A ±J spin glass on the square lattice, repeating every 30 sites

The infinite square lattice consists of the integer points (x, y), with metric R² = x² + y². Spins σ = ±1 have H = −Σ J σσ′, with bonds on the pairs at R² = 1. The couplings have periods (6,0) and (0,5). Counting x from 0 along each row, the rows y = 0 to 4 of a cell are abcdef, ghijkl, mnopqr, stuvwx, yzABCD. Two letters name a bond, which may cross into the next cell. Unless listed, J = 1.

Sample 1: J = −1 on ab, ay, cA, de, eC, fD, gh, jk, jp, kq, ou, pv, st, uv, wx, yz, zA, AB.
Sample 2: J = −1 on ay, bh, dB, ek, eC, gl, hi, mn, no, pv, uv, zA.
Sample 3: J = −1 on af, ag, ay, bc, bh, bz, cd, ef, fl, gh, gl, hi, io, lr, rx, st, tz, uv, wx, AB, CD.
Sample 4: J = −1 on ek, eC, fD, kl, ms, ou, sy, uA, vB, wC.

Bound each sample's ground-state energy per cell, E₀, over all configurations of the infinite lattice.

Per cell, E = −S + 2W, where S is the sum of the strengths |J|, and W is that sum over the broken (positive) terms. A loop with a negative product of J is frustrated: it must break a bond. If such loops are weighted so that those through each term add to at most its strength, their total weight is at most W. Those tried here repeat no letter, and loops must close in the infinite lattice.

Sample 1 has S = 60. Its shortest candidates have 4 terms (abzy, ghnm, ijpo, jkqp, klrq, mnts, nout, opvu, pqwv, qrxw, tuAz, wxDC), and the best weights give W ≥ 7. Breaking ab, ij, kq, mn, pv, tu, wx in every cell would pay for these, but gives aghbzy no break. Allowing up to 6, 8, 10, 12 terms (36, 136, 554, 2406 candidates) gives 22/3, 15/2, 15/2, 8.
The certificate puts weight 1 on pqwv; 1/2 on ghnm, ijpo, klrq, mnts, nout, tuAz, abztsy, abcAzy, efDxwC, sxwCDy, afekqrmg, bhglfDyz, cdjponhi, ijklrxDCBAuo. So E₀ ≥ −60 + 2·8 = −44.
Setting σ = −1 only on a, e, f, g, k, l, m, p, q, r, s, u, x, y, A breaks ay, kq, mn, op, qw, tu, xD, yD, so W = 8 and E₀ = −44. The shortest loops proved 88% of W. A ground state can break terms with spare strength only at zero density, and here these are af, ag, bc, bh, cd, ci, cA, de, dj, dB, ek, eC, fl, gl, hi, jk, mr, ms, rx, sx, uv, vB, AB, BC.

Sample 2 has S = 60. Its shortest candidates have 4 terms (abhg, abzy, afDy, aflg, bcAz, cdBA, dekj, efDC, eflk, ghnm, glrm, mnts, nout, pqwv, tuAz, uvBA), and the best weights give W ≥ 17/2. Breaking ek, fD, gl, pq, AB in every cell and ab, bz, gh, mn, nt, tu, zA in 1/2 of the cells would pay for these, but gives jkqwvp no break. Allowing up to 6, 8 terms (42, 152 candidates) gives 53/6, 9.
The certificate puts weight 1 on abhg, afDy, cdBA, eflk, glrm, mnts, tuAz, ijkqwvuo, pqrxDCBv. So E₀ ≥ −60 + 2·9 = −42.
Setting σ = +1 only on f, g, h, k, l, n, q, r, v, w, x, B, C, D, and reversing all spins with each step of (6,0), breaks ag, ay, ef, gm, jk, nt, pq, zA, AB, so W = 9 and E₀ = −42. The shortest loops proved 94% of W. Strength is spare on bc, bz, ci, de, dj, eC, hi, hn, jp, no, op, sx, sy, wx, wC, yz.

Sample 3 has S = 60. Its shortest candidates have 4 terms (abhg, bcih, cdji, ghnm, ijpo, klrq, mnts, mrxs, opvu, tuAz), and the best weights give W ≥ 6. Breaking ci, gh, kl, ms, op, tu in every cell would pay for these, but gives eflrqk no break. Allowing up to 6, 8 terms (36, 128 candidates) gives 20/3, 7.
The certificate puts weight 1 on abhg, cdji, mnts, opvu, tuAz, eflgmrqk, jklrxwqp. So E₀ ≥ −60 + 2·7 = −46.
Setting σ = −1 only on c, f, g, i, s, u, x, y, z, A, D breaks bh, gm, ij, lr, ms, ou, tu, so W = 7 and E₀ = −46. The shortest loops proved 86% of W. Strength is spare on af, ay, bc, bz, cA, de, dB, eC, fD, hi, hn, io, no, sx, sy, vw, vB, wC, xD, yz, yD, AB, BC, CD.

Sample 4 has S = 60. Its shortest candidates have 4 terms (afDy, deCB, dekj, klrq, mnts, mrxs, nout, opvu, stzy, sxDy, tuAz, wxDC), and the best weights give W ≥ 7.
The certificate puts weight 1 on afDy, deCB, klrq, mrxs, opvu, tuAz, wxDC. So E₀ ≥ −60 + 2·7 = −46.
Setting σ = +1 only on e, f, l, r, x, y, z, A, B, C, D, and reversing all spins with each step of (6,0) or (0,5), breaks de, ms, ou, qr, tz, wx, yD, so W = 7 and E₀ = −46.

All this took 2 s.